Ground-state conditions that use the Hamiltonian: 6 electrons in 6 orbitals of NaS⁻ at 3.10 Å

NaS⁻, with its nuclei 3.10 Å apart along z. We keep 6 electrons in 6 atom-centred combinations of RHF/cc-pVDZ orbitals, and freeze the other 22. They are 1 = s(Na), 2 = p(S→Na), 3 = px(S), 4 = py(S), 5 = px(Na), 6 = py(Na).

H = Σ h_pq E_pq + ½ Σ (pq|rs)(E_pq E_rs − δ_qr E_ps), where E_pq = a_p†a_q + b_p†b_q, and a and b annihilate up and down electrons. Our bounds are for this finite model, defined by these rounded integrals, with h_pq = h_qp, (pq|rs) = (qp|rs) = (rs|pq) and all others zero. All energies are in millihartree.
h11 = −829, h22 = −1889, h33 = −1834, h44 = −1834, h55 = −655, h66 = −655, h12 = −30, h35 = −35, h46 = −35
(11|11) = 213, (11|22) = 170, (11|33) = 158, (11|44) = 158, (11|55) = 178, (11|66) = 178, (22|22) = 475, (22|33) = 408, (22|44) = 408, (22|55) = 139, (22|66) = 139, (33|33) = 452, (33|44) = 402, (33|55) = 136, (33|66) = 133, (44|44) = 452, (44|55) = 133, (44|66) = 136, (55|55) = 171, (55|66) = 151, (66|66) = 171
(12|12) = 4, (13|13) = 2, (14|14) = 2, (15|15) = 37, (16|16) = 37, (23|23) = 28, (24|24) = 28, (34|34) = 25, (35|35) = 1, (46|46) = 1, (56|56) = 10
(11|12) = 4, (22|12) = −4, (22|35) = 2, (22|46) = 2, (33|12) = −6, (33|35) = 2, (33|46) = 2, (44|12) = −6, (44|35) = 2, (44|46) = 2, (55|12) = 2, (55|35) = −1, (55|46) = −1, (66|12) = 2, (66|35) = −1, (66|46) = −1
(12|35) = 1, (12|46) = 1, (13|15) = 1, (13|23) = 1, (13|25) = 1, (14|16) = 1, (14|24) = 1, (14|26) = 1, (15|23) = 4, (15|25) = −1, (16|24) = 4, (16|26) = −1, (23|25) = 1, (24|26) = 1, (34|56) = 1, (35|46) = 1

We want to raise a lower bound on the energy E of the lowest singlet by using that it is an eigenstate, and not just any state. The variational 2-RDM (two-electron reduced density matrix) lower bound, or bootstrap, is a semidefinite program. Its unknowns are the one- and two-body moments (expectation values), and it minimizes ⟨H⟩ under conditions that the true state meets. The moments that it finds, the minimizer, need not be those of any state. They can be taken real, and averaged over spin rotations and the changes of orbitals' signs that leave H unchanged. They obey the sum rules ⟨N⟩ = 6, ⟨E_pq N⟩ = 6⟨E_pq⟩ and ⟨S²⟩ = 0, with ⟨b_p†a_q S₊⟩ = 0 since S₊ = Σ a_p†b_p annihilates a singlet. The usual conditions are ⟨O†O⟩ ≥ 0 for every O that removes two electrons (the P condition), adds two (Q) or moves one (G), and each splits into a singlet and a triplet block by the spin of O. We first tried the removal, attachment and spin-flip conditions below on top of P, Q and G, with thresholds just under the exact ones, but together they closed under 1% of the gap. So, to give them more to do, we start with Q alone. At each step we try further conditions, going on to larger ones, up to a limit, if none gains much. We shortlist them by their results, and from that list keep the cheapest that gains at least two thirds as much as the best.

For orbital 1, say, α1 = a1†a1, β1 = b1†b1, α1′ = 1 − α1, n1 = E11, m1 = 2 − n1, q1 = n1 − 1, S1 is its spin, and s1 projects on single occupation. A configuration lists the number of electrons in each orbital. The upper bound comes from a trial state, here the lowest singlet eigenvector, at −5310.599. Its main configurations, with their weights rounded down, are 112200 44.7%, 021210 10.0%, 022101 10.0%, 111210 9.5%, 112101 9.5%, 022200 7.5%. Numbers are computed in floating point unless they are called proved. Proved bounds are rounded outwards. Unproved energies and gains can be off by 1 in their last digit, as we round them so that they add up. Working uses the printed numbers, an expectation value given without working uses the unrounded moments, and a 0 may be a small number rounded.

If O takes the state into sectors whose energies are all at least E + Δ, then ⟨O†[H, O]⟩ ≥ Δ⟨O†O⟩. With O a combination of single annihilators (removal) or creators (attachment), this is a matrix condition on the two-body moments, as in the extended Koopmans theorem. For spin flips, O is a combination of the a_p†b_q, and we add the same inequality for O†, which cancels the three-body terms.

We need proved thresholds Δ. The trial state proves E ≤ −5310.598, and P, Q and G prove these bounds on the neighbouring sectors, all rounded outwards.
Removing an electron gives a doublet, at least −5283.492. So removal energies are at least −5283.492 − (−5310.598) ≥ 27.
Adding an electron gives a doublet, at least −5140.247. So attachment energies are at least −5140.247 − (−5310.598) ≥ 170.
Flipping a spin gives a triplet, at least −5284.326. So spin-flip energies are at least −5284.326 − (−5310.598) ≥ 26.

Step 1. Q alone gives −5666.829, which leaves a gap of 356.230. We show a few of the moments, rounded, in units of 10⁻³. We mostly pick ones that differ a lot from the trial state's, or that a test below depends on.
moment | meaning | trial state | minimizer
s1 | s(Na) singly occupied | 643 | 102
S1·S2 | spin correlation of s(Na) and p(S→Na) | −475 | −607
S3·S5 | spin correlation of px(S) and px(Na) | −161 | −1083
S4·S6 | spin correlation of py(S) and py(Na) | −161 | −1083
E51² | a pair from s(Na) to px(Na) | −12 | −507
E43E65 | electrons from px(S) to py(S) and from px(Na) to py(Na) | 0 | 1444
E63E45 | electrons from px(S) to py(Na) and from px(Na) to py(S) | 0 | 1444
Against the trial state, the minimizer changes the terms of H that move no electrons by −328.72. Among the others, it saves most on moving a pair from s(Na) to px(Na) (−18.33), then a pair from s(Na) to py(Na) (−18.33), then two electrons from s(Na) and p(S→Na) to px(S) and px(Na) (−10.93).

The largest Δ at which each condition holds in the trial state is 31 for removal, 195 for attachment and 41 for spin flips, and in the minimizer 45, 250 and 6. That leaves out the eigenvectors of the right-hand side's matrix with eigenvalues under 0.0001.

At each step we search separately for broken removal, attachment and spin-flip inequalities, and reserve up to two numbered tests for them in this step, and up to one in each later step, even if other kinds of test promise more. To find the other numbered tests, we scan thousands of simple inequalities at the minimizer, and pick a few that it breaks, favouring short ones with a large estimated gain.

(1) This tests the energy of flipping a spin in px(S), py(S), px(Na) and py(Na), with O = a3†b4 − a6†b5. We write out the commutator's largest terms, with the moments as plain numbers, and add the others last.
⟨[O†, [H, O]]⟩ = ⟨15 n5n6 + 27 E53 + 27 E64 − 18.5 E51² − 18.5 E61² − (16/3) E43E65 − (14/3) E63E45 + …⟩ = 15(−1.0052) + 27(0.4234) + 27(0.4234) − 18.5(−0.5071) − 18.5(−0.5071) − (16/3)(1.4442) − (14/3)(1.4442) + 34.23 ≈ 46.34
⟨O†O + OO†⟩ = ⟨½ m3 + ½ m4 + ½ n5 + ½ n6 − ½ m3m4 − ½ n5n6 + ⅔ S3·S4 + ⅔ S5·S6 + ⅔ E43E65 + (4/3) E63E45⟩ = 4.931
With Δ = 26, ⟨[O†, [H, O]]⟩ − Δ⟨O†O + OO†⟩ = 46.34 − 26(4.931) ≈ −81.87, which is impossible. The trial state gives 22.77. Mixing in 81.87/104.64 ≈ 78% of the trial state would repair it, so alone it can close at most that much of the gap.

(2) The spin of p(S→Na) can couple to s(Na) only while that holds one electron, and S1·S2 is −¾ in a singlet and ¼ in a triplet. So S1·S2 ≥ −¾ s1.
⟨¾ s1 + S1·S2⟩ = ¾(102) + (−607) = −530.5, which is impossible. The trial state gives 7.5.

Erdahl's T2 condition is ⟨O†O + OO†⟩ ≥ 0 for any sum O of products of a creator followed by two annihilators. The three-body terms cancel. Three sets in braces give the orbitals for each of O's three factors. We can ask that a few orbitals have a positive reduced density matrix, with only the electron numbers and spins that the other orbitals can complete. Its higher moments are new unknowns, shared with any other condition on those orbitals.
A condition's cost is its number of Lagrange multipliers: one for an equation or inequality, and r(r + 1)/2 for each spin block with r rows, which makes 2034 for P, Q and G. Its least eigenvalue is that of its matrix at the current minimizer, in the moments' units, with a row for each distinct product of operators. Its gain is the rise in the bound when we add it and solve again. A density matrix has a row for each allowed state. Higher moments are chosen to make the least eigenvalue as large as possible, even where kept conditions share them.
To search for good orbitals for a type of condition, we estimate the gains of many choices, solve with up to three of the most promising, and list the best. Other candidates may just take the orbitals of a numbered test. In all we solve with 14 conditions, and list 11.
condition | cost | least eigenvalue | gain
(1) alone | 1 | – | 5.468
(2) alone | 1 | – | 7.323
density matrix of {5,6} | 15 | −203 | 16.744
removal energies ≥ 27 | 21 | – | 0.000
attachment energies ≥ 170 | 21 | – | 0.000
T2 on {2,3,4}†{5}{6} | 27 | −993 | 39.702
triplet P | 120 | −234 | 13.377
singlet P | 231 | −547 | 68.695
triplet G | 666 | −935 | 78.650
singlet G | 666 | −1790 | 344.578
spin-flip energies ≥ 26 | 666 | – | 43.236
We keep singlet G, and the gap falls to 11.652.

Step 2. The unit is now 10⁻⁴.
moment | meaning | trial state | minimizer
S1·S2 | spin correlation of s(Na) and p(S→Na) | −4747 | −4407
S1·S3 | spin correlation of s(Na) and px(S) | −183 | −446
S5·S6 | spin correlation of px(Na) and py(Na) | 22 | 237
E51² | a pair from s(Na) to px(Na) | −118 | −1961
E61² | a pair from s(Na) to py(Na) | −118 | −1961

(3) This tests the energy of flipping a spin in s(Na) and p(S→Na), with O = a1†b1 + a2†b2.
⟨[O†, [H, O]]⟩ = ⟨−(16/3) E21E53 − (16/3) E21E64 − (32/3) E61E24 − (32/3) E51E23 + (224/3) S2·S3 + (224/3) S2·S4 − (8/3) E53 + …⟩ = −(16/3)(0.6834) − (16/3)(0.6834) − (32/3)(−0.2451) − (32/3)(−0.2451) + (224/3)(0.0214) + (224/3)(0.0214) − (8/3)(0.5248) + 1.15 ≈ 0.89
⟨O†O + OO†⟩ = ⟨s1 + s2 + (8/3) S1·S2⟩ = 0.1546
With Δ = 26, ⟨[O†, [H, O]]⟩ − Δ⟨O†O + OO†⟩ = 0.89 − 26(0.1546) ≈ −3.13, which is impossible. The trial state gives 3.75. So alone it can close at most 3.13/6.88 ≈ 45% of the gap.

(4) An orbital that is empty or doubly occupied acts as a spin ½ (Anderson's pseudospin), which adding a pair flips. W = ¼[(n1 − 1)(n6 − 1) − (E16² + E61²)] is a product of the pseudospins of s(Na) and py(Na). It is ¼ or −¾ if neither is singly occupied, and otherwise 0. So W ≤ ¼(1 − s1).
⟨¼(1 − s1) − W⟩ = ⟨¼ + ¼ q1 − ¼ s1 − ¼ q1n6 + ½ E61²⟩ = 2500 + ¼(−2038) − ¼(7067) − ¼(−1125) + ½(−1961) = −475.5, which is impossible. The trial state gives 527. So alone it can close at most 475.5/1002.5 ≈ 47% of the gap.

The stability condition is ⟨[O†, [H, O]]⟩ ≥ 0 for every combination O of the E_pq, which keeps N and S and so can't lower the energy.
We solve with 15 conditions, and list 11.
condition | cost | least eigenvalue | gain
(3) alone | 1 | – | 0.139
(4) alone | 1 | – | 0.367
density matrix of {1,6} | 15 | −264 | 2.381
attachment energies ≥ 170 | 21 | – | 0.000
removal energies ≥ 27 | 21 | – | 0.000
T2 on {4,6}†{3,5}{3,5} | 39 | −237 | 0.692
triplet P | 120 | −40 | 0.260
singlet P | 231 | −1606 | 7.829
stability condition | 666 | – | 0.000
triplet G | 666 | −645 | 6.641
spin-flip energies ≥ 26 | 666 | – | 0.325
We keep singlet P, and the gap falls to 3.823.

Step 3.
moment | meaning | trial state | minimizer
n5 | electrons in px(Na) | 2279 | 2515
S3·S5 | spin correlation of px(S) and px(Na) | −1612 | −1802
S4·S6 | spin correlation of py(S) and py(Na) | −1612 | −1802
E53 | an electron from px(S) to px(Na) | 5484 | 5503
E64E35 | electrons from py(S) to py(Na) and from px(Na) to px(S) | 4226 | 4715

(5) This tests the energy of removing an electron from px(S) and px(Na), with O = −b3 + 15 b5.
⟨O†[H, O]⟩ = ⟨−20659.25 n5 + 15307.75 m3n5 − 17947.5 q1n5 − 15626.25 q2n5 + 3266.5 E53 + 3876.5 E53q2 + 2520 E53q1 + …⟩ = −20659.25(0.2515) + 15307.75(0.2561) − 17947.5(−0.1316) − 15626.25(0.1309) + 3266.5(0.5503) + 3876.5(0.1936) + 2520(−0.1966) + (−557.59) ≈ 535.95
⟨O†O⟩ = ⟨1 − ½ m3 + (225/2) n5 − 15 E53⟩ = 20.9086
With Δ = 27, ⟨O†[H, O]⟩ − Δ⟨O†O⟩ = 535.95 − 27(20.9086) ≈ −28.58, which is impossible. The trial state gives 68.85. So alone it can close at most 28.58/97.43 ≈ 29% of the gap.

(6) This tests the amplitude for moving two electrons from s(Na) and px(S) to p(S→Na) and px(Na) with the G operators u = b3†a5, v = b4†a6 and w = b2†a1.
⟨u†u⟩ = ⟨β3′α5⟩ = ⟨¼ m3n5 + ⅓ S3·S5⟩ = ¼(2561) + ⅓(−1802) ≈ 40
⟨v†v⟩ = ⟨β4′α6⟩ = ⟨¼ m4n6 + ⅓ S4·S6⟩ = ¼(2561) + ⅓(−1802) ≈ 40
⟨w†w⟩ = ⟨α1β2′⟩ = ⟨¼ + ¼ q1 − ¼ q2 − ¼ q1q2 + ⅓ S1·S2⟩ = 2500 + ¼(−2426) − ¼(2443) − ¼(−3345) + ⅓(−4914) = 481
⟨u†v⟩ = ⟨−a6†b3†b4a5⟩ = ⟨−⅓ E34E65 − ⅙ E64E35⟩ = −⅓(−2236) − ⅙(4715) = −40.5
⟨u†w⟩ = ⟨−a5†b2†b3a1⟩ = ⟨−⅙ E21E53 − ⅓ E51E23⟩ = −⅙(7203) − ⅓(−3093) = −169.5
⟨v†w⟩ = ⟨−a6†b2†b4a1⟩ = ⟨−⅙ E21E64 − ⅓ E61E24⟩ = −⅙(7203) − ⅓(−3093) = −169.5
For O = 2u + 2v + w, ⟨O†O⟩ = 4(40) + 4(40) + 481 + 8(−40.5) + 4(−169.5) + 4(−169.5) = −879, which is impossible. The trial state gives 180. So alone it can close at most 879/1059 ≈ 83% of the gap.

T1 is like T2, but for products of three annihilators. Braces limit O to some orbitals. Doublet or quartet limits O to that spin.
We solve with 43 conditions, and list 12. From a long list like this one we also drop some at random, but never the best of all.
condition | cost | least eigenvalue | gain
(5) alone | 1 | – | 0.004
(6) alone | 1 | – | 0.126
attachment energies ≥ 170 | 21 | – | 0.000
removal energies ≥ 27 | 21 | – | 0.010
triplet P | 120 | −10 | 0.037
triplet G | 666 | −116 | 0.323
spin-flip energies ≥ 26 | 666 | – | 0.000
T1 on {1,2,4,5,6} | 875 | −83 | 0.213
density matrices of {1,2,3,5} and {1,2,4,6} | 1720 | −3.5 | 0.739
all of T1 | 2695 | −87 | 0.525
quartet T2 on {1,2,4,5,6}†{1,3,4,5,6}{2,3,4,5,6} | 2850 | −118 | 0.437
T2 on {1,2,3,4,5,6}†{1,2,4}{1,2,5,6} | 8745 | −131 | 0.871
The last addition has cut the gain of triplet G from 6.641 to 0.323. We keep the density matrices of {1,2,3,5} and {1,2,4,6}, and the gap falls to 3.084.

Step 4.
moment | meaning | trial state | minimizer
m3 | holes in px(S) | 2290 | 2470
S3·S5 | spin correlation of px(S) and px(Na) | −1612 | −1727
S4·S6 | spin correlation of py(S) and py(Na) | −1612 | −1727
E21² | a pair from s(Na) to p(S→Na) | 1805 | 1560
E12E53 | electrons from p(S→Na) to s(Na) and from px(S) to px(Na) | 2850 | 2424
Against the trial state, the minimizer changes the terms of H that move no electrons by −5.49. Among the others, it saves most on moving a pair from s(Na) to p(S→Na) (−0.10), then two electrons from p(S→Na) and px(S) to s(Na) and px(Na) (−0.06), then two electrons from p(S→Na) and py(S) to s(Na) and py(Na) (−0.06).

We solve with 8 conditions, and list 7.
condition | cost | least eigenvalue | gain
removal energies ≥ 27 | 21 | – | 0.001
attachment energies ≥ 170 | 21 | – | 0.000
triplet P | 120 | 0.27 | 0.000
spin-flip energies ≥ 26 | 666 | – | 0.000
triplet G | 666 | −5.4 | 0.013
density matrix of {1,2,5,6} | 860 | −0.81 | 2.162
T2 on {1,2,3,5,6} | 9150 | −32 | 0.452
We keep the density matrix of {1,2,5,6}, and the gap falls to 0.922.

Step 5.
moment | meaning | trial state | minimizer
n5 | electrons in px(Na) | 2279 | 2395
S3·S5 | spin correlation of px(S) and px(Na) | −1612 | −1694
S4·S6 | spin correlation of py(S) and py(Na) | −1612 | −1694
E53 | an electron from px(S) to px(Na) | 5484 | 5578
E64 | an electron from py(S) to py(Na) | 5484 | 5578

T2′ extends T2 by letting each of its two squares add its own single annihilators, on any of the same orbitals, to O.
We solve with 14 conditions, and list 12.
condition | cost | least eigenvalue | gain
removal energies ≥ 27 | 21 | – | 0.000
attachment energies ≥ 170 | 21 | – | 0.000
triplet P | 120 | −0.34 | 0.004
density matrices of {1,3,4}, {1,3,6}, {1,4,5} and {2,3,4} | 420 | 1.4 | 0.000
triplet G | 666 | −7.5 | 0.010
spin-flip energies ≥ 26 | 666 | – | 0.000
density matrix of {3,4,5,6} | 860 | −0.24 | 0.023
all of T1 | 2695 | −6.4 | 0.008
T2 on {1,2,3,4,5,6}†{2,5,6}{3,4,5,6} | 8745 | −11 | 0.007
T2′ on {1,3,5,6}†{1,3,4,5,6}{1,2,3,4,5,6} | 13458 | −17 | 0.278
T2 on {1,2,3,4,5,6}†{1,2,4,5}{3,4,5,6} | 17277 | −12 | 0.204
all of T2 | 27531 | −13 | 0.412
We keep T2′ on {1,3,5,6}†{1,3,4,5,6}{1,2,3,4,5,6}, and the gap falls to 0.644.

How much does the threshold matter? The least spin-flip energy, from the sectors' lowest eigenvalues, is 34.2. We impose the spin-flip condition with several thresholds, valid or not.
Δ | bound at the start | with our other additions
−74 | −5665.544 | −5311.243
26 | −5623.593 | −5311.243
46 | −5497.742 | −5311.137
61 | −5376.578 | over 100 above the trial state
141 | over 100 above the trial state | over 100 above the trial state
From Δ = 61 on, a result lies above the trial state's −5310.599. So a threshold that is only guessed can give a false bound.

Our five additions cost 16935. Leaving out each addition in turn would lose 0.005, 0.053, 0.278, 1.221 and 0.278. For comparison, P, Q and G leave 3.451 alone, or 1.419 with all of T2′.

For the conditions that we kept, the Lagrange multipliers write H as a constant plus terms with nonnegative expectation values (a sum-of-squares certificate, too long to print). Rounding them and the trial state, checking in exact arithmetic and rounding the result outwards proves −5311.244 ≤ E ≤ −5310.598.
Evaluating the certificate in the trial state shows where the remaining gap is, rounded so as to add up: 0.044 in Q, 0.004 in singlet G, 0.006 in singlet P, 0.093 in the density matrices of {1,2,3,5} and {1,2,4,6}, 0.098 in the density matrix of {1,2,5,6} and 0.399 in T2′ on {1,3,5,6}†{1,3,4,5,6}{1,2,3,4,5,6}.